Pairing of 5 active spin-½ fermions in an evenly spaced ladder of 4-fold levels: quasi-spin bounds

The model keeps five levels at ε = 0, 1, 2, 3, 4 (in model units), with room for 2, 2, 2, 2, 2 time-reversed pairs. Of the 5 spin-½ fermions, one in level 2 stays unpaired (seniority 1), and its fixed energy 1 is left out. With p_j pairs in level j, and S₊ = Σ S_j₊ creating a pair in any state,
H = 2 p₂ + 4 p₃ + 6 p₄ + 8 p₅ − G S₊S₋, G = 0.2.
Bound the lowest energy E in this sector.

Bounds are rounded outwards (lower ones down, upper ones up), and the terms that go into them to the safe side. Gaps come from the printed numbers, unless stated otherwise.

Blocking leaves Ω = 2, 1, 2, 2, 2 places for 2 pairs. The levels are quasi-spins 1, 1/2, 1, 1, 1, with S_j₊S_j₋ = p_j(Ω_j − p_j + 1). The Fermi sea p = (2, 0, 0, 0, 0) gives E ≤ 0 − 0.2·(2·1) = −0.4. The total quasi-spin is ≤ 9/2, so its Casimir gives S₊S₋ ≤ 2·8 = 16 and E ≥ 0 − 0.2·16 = −3.2. The state φ that attains 16 fills each level to 2/9, and has energy (2/9)·38 − 3.2 ≤ 5.2445.

Schur complement. The state φ draws 2 of 9 places without replacement, so its energy variance is (2·7/8)·[236/9 − (38/9)²] ≤ 14.69136. Orthogonal to φ the quasi-spin is ≤ 7/2, so S₊S₋ ≤ 1·7 and H ≥ 0 − 0.2·7 = −1.4. With φ's energy rounded down, the lower root of (5.24444 − E)(−1.4 − E) = 14.69136 gives E ≥ −3.1502.

Two-level pieces. Write H as a sum of four pieces, each with one step of the spectrum and a share of G, so that E is at least the sum of their minima. With q pairs above level k, a piece is tridiagonal in q, for two quasi-spins that Perron–Frobenius makes maximal.
k | piece | quasi-spins | q | lowest ≥
1 | 2 q − 0.1304 S₊S₋ | 1, 7/2 | 0 to 2 | −0.46726
2 | 2 q − 0.0692 S₊S₋ | 3/2, 3 | 0 to 2 | −0.34509
3 | 2 q − 0.0002 S₊S₋ | 5/2, 2 | 0 to 2 | −0.00161
4 | 2 q − 0.0002 S₊S₋ | 7/2, 1 | 0 to 2 | −0.00241
Piece 1 has diagonal (−0.2608, 0.8264, 2.4352) and off-diagonal −0.1304·(√14, √24). Shifted by 0.46726, its pivots are 0.206, 0.141, 0.00015 > 0.
Piece 2 has diagonal (−0.2768, 1.3772, 3.308) and off-diagonal −0.0692·(√24, √30). Shifted by 0.34509, its pivots are 0.0683, 0.0394, 0.0031 > 0.
Piece 3 has diagonal (−0.0016, 1.9982, 3.9988) and off-diagonal −0.0002·(√32, √30). Shifted by 0.00161, its pivots are 1.00×10⁻⁵, 1.87, 4.0 > 0.
Summing all four, E ≥ −0.8164.

Pair vibrations (RPA). Close the lowest level, with two pairs and energy 0. Let b = S_j₋/√Ω_j above and S_j₊/√Ω_j below. Then b†b is at most the number of excitations and [b, b†] ≤ 1, so Bogoliubov's sum of squares for true bosons, if stable, still bounds H from below. The modes solve
2/z + 1/(2 − z) + 2/(4 − z) + 2/(6 − z) + 2/(8 − z) = 1/0.2.
At z = 0.66605 the left side is at most 3.002778 + 0.749654 + 0.599890 + 0.374957 + 0.272705 < 1/0.2, so this chemical potential is stable, and the root below that is ≤ 0.66605. Its shift from the closed level gives the zero-point energy, so E ≥ 0 − (0.66605 − 0) ≥ −0.6661.

Cauchy–Schwarz. With weights w = 0.683, 0.1, 0.1, 0.067, 0.05 of sum 1, S₊S₋ ≤ Σ S_j₊S_j₋/w_j, so H ≥ Σ f_j(p_j) with convex f_j:
f₁ = −(0.2/0.683) p(3 − p), increments −0.5857, 0
f₂ = 2 p − (0.2/0.1) p(2 − p), increments 0
f₃ = 4 p − (0.2/0.1) p(3 − p), increments 0, 4.0000
f₄ = 6 p − (0.2/0.067) p(3 − p), increments 0.0299, 6.0000
f₅ = 8 p − (0.2/0.05) p(3 − p), increments 0, 8.0000
The 2 smallest increments end at 0 (next: 0) and give p = (2, 0, 0, 0, 0), so E ≥ −0.58566 + 0 + 0 + 0 + 0 ≥ −0.58566.

The projected BCS state (S₁₊ + 0.14 S₂₊ + 0.072 S₃₊ + 0.048 S₄₊ + 0.036 S₅₊)²|blocked⟩/2! has a squared norm of about 1.07, the t² coefficient of (1 + t)² (1 + 0.0196 t) (1 + 0.005184 t)² (1 + 0.002304 t)² (1 + 0.001296 t)². It has ⟨p⟩ ≈ 1.93, 0.0368, 0.0196, 0.00872, 0.00491 and, from unrounded values, Σ 2ε_j⟨p_j⟩ ≤ 0.243613 and ⟨S₊S₋⟩ ≥ 4.114125, so E ≤ 0.243613 − 0.2·4.114125 ≤ −0.57921. Barta's least and greatest local energies Hψ/ψ for a converged ψ > 0 (14 components, 20 ms) give −0.58060 ≤ E ≤ −0.58059, with ⟨p⟩ ≈ 1.93, 0.0372, 0.0200, 0.00903, 0.00512. That upper bound is a gain of 0.18059 on the sea, of which this projected state misses 0.76%.

The column G = 0.2 gives the gap from each lower bound above to −0.58059, as a share of that gain. The other two use their own gains, and retuned, unrounded bounds.
method | G = 0.05 | G = 0.2 | G = 0.8 | time
Casimir | 8048% | 1450% | 132% | <1 ms
Schur | 20744% | 1423% | 51% | <1 ms
two-level pieces | 147% | 131% | 16% | 60 ms
bosons | 3.7% | 47% | 39% | 90 ms
Cauchy–Schwarz | 0.070% | 2.8% | 38% | 50 ms